Consistent marginals for the spin-(1, 3/2) XX chain with single-ion anisotropy

Each cell n ∈ ℤ has spins aₙ and bₙ of lengths 1 and 3/2 (ħ = 1), and

H = Σₙ [aˣₙbˣₙ + aʸₙbʸₙ + bˣₙaˣₙ₊₁ + bʸₙaʸₙ₊₁ + 0.5 [(aᶻₙ)² + (bᶻₙ)²]].

Bound the ground-state energy per cell, e, by requiring a cluster's density matrix to look translation invariant.

Gaps and percentages come from the printed, rounded numbers, unless stated otherwise.

On the consecutive sites b₁, a₂, b₂, a₃, b₃ (written b₁…b₃), sharing each term equally among its copies gives

K = (1/2) (aˣ₂bˣ₂ + aʸ₂bʸ₂ + aˣ₃bˣ₃ + aʸ₃bʸ₃ + bˣ₁aˣ₂ + bʸ₁aʸ₂ + bˣ₂aˣ₃ + bʸ₂aʸ₃) + (1/4) [(aᶻ₂)² + (aᶻ₃)²] + (1/6) [(bᶻ₁)² + (bᶻ₂)² + (bᶻ₃)²],

whose translates add up to H. The lowest sectors of K begin at −2.83514 for total Sᶻ = ±½ (96 states), −2.642 for ±3/2 (81) and −2.251 for ±5/2 (57). So e ≥ −2.8352 (bounds are verified and rounded outwards). Averaged over translations, the true state has the same reduced density matrix (marginal) on b₁a₂b₂ and b₂a₃b₃, and minimizing ⟨K⟩ under that condition raises the bound to −2.8037. To see what matters, each row below requires one more operator to have the same mean on all its copies in the cluster. Each was picked for its gain and simplicity, from up to 13 tried at that step.

operator | copies' means in the previous optimal density matrix | e ≥ | part of the full gain so far | lost if only this row is dropped (from unrounded values)
(bᶻₙ)² | 0.46, 0.57, 0.46 | −2.8252 | 32% | 75%
aˣₙbˣₙ + aʸₙbʸₙ | −1.59, −1.72 | −2.8098 | 81% | 19%
bˣₙaˣₙ₊₁ + bʸₙaʸₙ₊₁ | −1.681, −1.605 | −2.8037 | 100% | 19%

The multipliers of these conditions add terms that cancel between translates. Rounded, they give the certificate

K′ = 0.65 (aˣ₂bˣ₂ + aʸ₂bʸ₂) + 0.35 (aˣ₃bˣ₃ + aʸ₃bʸ₃) + 0.35 (bˣ₁aˣ₂ + bʸ₁aʸ₂) + 0.65 (bˣ₂aˣ₃ + bʸ₂aʸ₃) + 0.25 (aᶻ₂)² + 0.25 (aᶻ₃)² + 0.05 (bᶻ₁)² + 0.4 (bᶻ₂)² + 0.05 (bᶻ₃)².

The lowest sectors of K′ begin at −2.80413 for total Sᶻ = ±½, −2.682 for ±3/2 and −2.425 for ±5/2. So e ≥ −2.8042. The last row's −2.8037 uses the multipliers before rounding, in a separate certificate.

Matrix-product states of bond dimension χ give e ≤ −2.691 (χ = 2), −2.723 (χ = 4), −2.728 (χ = 8) and −2.729 (χ = 32). The best product state found has −2.427, so the correlation energy is about 0.302. The table's three lower bounds impose no condition, equal means for the terms of H, and equal marginals. The gap from the third to −2.729 is given relative to the correlation energy.

best cluster tried of each length | states | no condition | terms of H | marginals | gap | time
a₁b₁a₂ | 36 | −2.979 | −2.979 | −2.979 | 83% | 0.4 s
a₁…b₂ | 144 | −2.924 | −2.874 | −2.874 | 48% | 0.1 s
b₁…b₃ | 576 | −2.8352 | −2.8037 | −2.8037 | 25% | 0.7 s
a₁…b₃ | 1728 | −2.828 | −2.785 | −2.785 | 19% | 9 s

Hence −2.785 ≤ e ≤ −2.729. The lower bound comes from the marginals on a₁…b₃, by a separate certificate that is not printed. On a₁…b₃, operators outside H add nothing to the digits of −2.785.

uncertified mean | optimum on 5 spins | on 6 | trial state
aˣₙbˣₙ + aʸₙbʸₙ | −1.644 | −1.632 | −1.611
bˣₙaˣₙ₊₁ + bʸₙaʸₙ₊₁ | −1.644 | −1.641 | −1.611
(aᶻₙ)² | 0.445 | 0.443 | 0.444
(bᶻₙ)² | 0.524 | 0.534 | 0.543

The optimum has entropy 1.00 bits on b₁…b₃ but 1.83 on b₁a₂b₂, a drop that no translation-invariant state can have. On a₁…b₃ the drop is 0.88 bits.

With coefficient g on O = (aᶻₙ)² + (bᶻₙ)², equal marginals within b₁…b₃ and freshly optimized trial states with χ ≤ 16 give:

g | e ≥ | e ≤ | product state | gap | ⟨O⟩ at the optimum | in the trial state
0.25 | −3.056 | −2.986 | −2.701 | 25% | 1.051 | 1.074
0.5 | −2.8037 | −2.728 | −2.427 | 25% | 0.970 | 0.987
0.75 | −2.571 | −2.491 | −2.174 | 25% | 0.900 | 0.913
1 | −2.353 | −2.271 | −1.939 | 25% | 0.840 | 0.849
1.5 | −1.959 | −1.874 | −1.515 | 24% | 0.742 | 0.744